Error bounds on the number of promoted electrons in triplet cyclooctatetraene

Cyclooctatetraene, C₈H₈, is the planar ring CH–CH–CH–CH–CH–CH–CH–CH, numbered 1 to 8 in that order. The ring atoms lie on a circle in the yz plane, with z pointing from its centre to C1 and numbers increasing from +z towards +y, and outside bonds are radial. Its bonds, and their symmetric copies, are C1–C2 = 1.41 and C–H = 1.09 Å. Ĥ is the Coulomb Hamiltonian of 8 π electrons (48 more are frozen) in 8 orbitals: π₁² π₂² π₃² π₄¹ π₅¹ of Hartree–Fock (ROHF) in cc-pVDZ, and the 3 virtual π combinations closest to the STO-3G space. Its rounded integrals define a finite-basis problem, not the continuum one. Energies are in mEh, with totals counted from E(ROHF) = −307.506 Eh. The spin-averaged Fock levels are π₁ −481, π₂ −394, π₃ −394, π₄ −114, π₅ −114, π₆ 315, π₇ 315 and π₈ 462. Percentages are uncertified weights of vectors in excitations i → a of the ROHF determinant (only the largest are listed).

ψ is the lowest of 600 ³B₃g states (in D₂h), and A is the number of promoted electrons, the total occupation of the orbitals that ROHF leaves empty. Operators are projected on these states. Enclose ⟨A⟩ in ψ from the means E, a and standard deviations σ, Δ of Ĥ, A in trial states φ: configuration interaction truncated by excitation rank. A sharp floor under the second level may be used. Bounds are rounded outwards. Widths are taken from the printed bounds; other table entries, intermediate steps and diagnostics use unrounded values.

As an exception, ratios quoted in the text come from the printed numbers. Bounds on sin θ are rounded up, and the worst-case cos θ down.

The one-electron matrix of A has the rounded eigenvalues 0 (×5), 1 (×3). Filling the unrounded ones from either end with 5 up spins and 3 down spins gives A₋ = 0 ≤ A ≤ A₊ = 6. The determinant is an eigenstate of A, with Δ = 0, and its σ² = 243² is 9.7% π₂ → π₆, 9.7% π₃ → π₇ and 5.7% π₁ → π₈. The second ³B₃g level (59% π₁ → π₅), rounded down, is β = 101. A verified Cholesky factorization of Ĥ − β plus a rank-one term proves that only ψ lies below it (this step needs the whole matrix, and is not timed below).

Write ψ = φ cos θ + χ sin θ, with χ ⊥ φ. Any admixture of levels above β adds to the spread of φ's energy, so (Temple, Eckart) tan θ ≤ σ/(β − E), which for CISD is 91.75/(101 + 85.3): at worst, sin θ = 0.4419 and cos θ = 0.8970. If B ⪰ 0 has mean b in φ, Cauchy–Schwarz gives ⟨B⟩ ≥ ⟨ψ|B|φ⟩²/b ≥ (b cos θ − Δ sin θ)²/b for a positive bracket (Weinhold). Here a = 0.158 and Δ = 0.4529. For B = A the bracket is 0.158×0.8970 − 0.4529×0.4419 = −0.058, which adds nothing to A₋. For B = 6 − A the bracket is 5.842×0.8970 − 0.4529×0.4419 = 5.040, so ⟨A⟩ ≤ 6 − 5.040²/5.842 ≈ 1.66.

The same steps for each trial state, with the milliseconds taken to find it, give:
φ | dimension | ms | E | σ | a | Δ | sin θ ≤ | lower | upper
ROHF | 1 | <0.1 | 0.0 | 243 | 0.000 | 0 | 0.924 | A₋ | 5.12
CIS | 12 | 0.2 | −37.1 | 213 | 0.086 | 0.280 | 0.839 | A₋ | 4.50
CISD | 90 | 0.5 | −85.3 | 91.7 | 0.158 | 0.453 | 0.442 | A₋ | 1.66
CISDT | 300 | 4 | −90.8 | 50.5 | 0.189 | 0.504 | 0.255 | 0.01 | 0.82
CISDTQ | 508 | 12 | −92.2 | 14.9 | 0.198 | 0.522 | 0.0770 | 0.12 | 0.32
CISDTQ5 | 591 | 17 | −92.3 | 4.14 | 0.199 | 0.524 | 0.0214 | 0.176 | 0.224

The width at CISDTQ5 is 24% of 0.199, the distance from ROHF's 0 to the uncertified true 0.199.

Diagonalization (uncertified) gives E₀ = −92.34 and ⟨A⟩ = 0.1988, and locates the slack. For some of the trial states, the table compares the bound on sin θ that an exact E₀ would allow with the true value, and then shows what the error χ is made of and how much it changes ⟨A⟩:
φ | E − E₀ | Eckart's √((E − E₀)/(β − E₀)) | true sin θ | χ | cosine of χ and (A − a)φ | linear term, sin 2θ ⟨χ, Aφ⟩ | ⟨A⟩ − a
CISD | 7.1 | 0.20 | 0.087 | 71% triples | 0.30 | 0.023 | 0.041
CISDT | 1.6 | 0.090 | 0.033 | 86% quadruples | 0.20 | 0.0067 | 0.010
CISDTQ | 0.10 | 0.024 | 0.0072 | 91% 5-fold excitations | 0.11 | 0.00083 | 0.0011
CISDTQ5 | 0.0063 | 0.0058 | 0.0016 | 98% 6-fold excitations | 0.038 | 6.2×10⁻⁵ | 7.5×10⁻⁵

At CISDT, the bound on sin θ is 7.7 times the truth: it allows for an error only 193 above E₀, while the root-mean-square excitation is 1530. For CISDT, (A − a)φ is 55% doubles and χ mainly quadruples, and taking the two as parallel overstates the linear term 5.0-fold.

With CISDTQ5's sin θ ≤ 0.0214, other observables are bounded too:
observable | range | ROHF | a | Δ | lower | upper
kinetic energy, ½Σp² over the 8 active electrons (in Eh) | [7.87, 15.61] | 7.878 | 8.130 | 0.653 | 8.102 | 8.162
occupation of π₆, the number of electrons in that orbital | [0, 2] | 0 | 0.078 | 0.297 | 0.066 | 0.092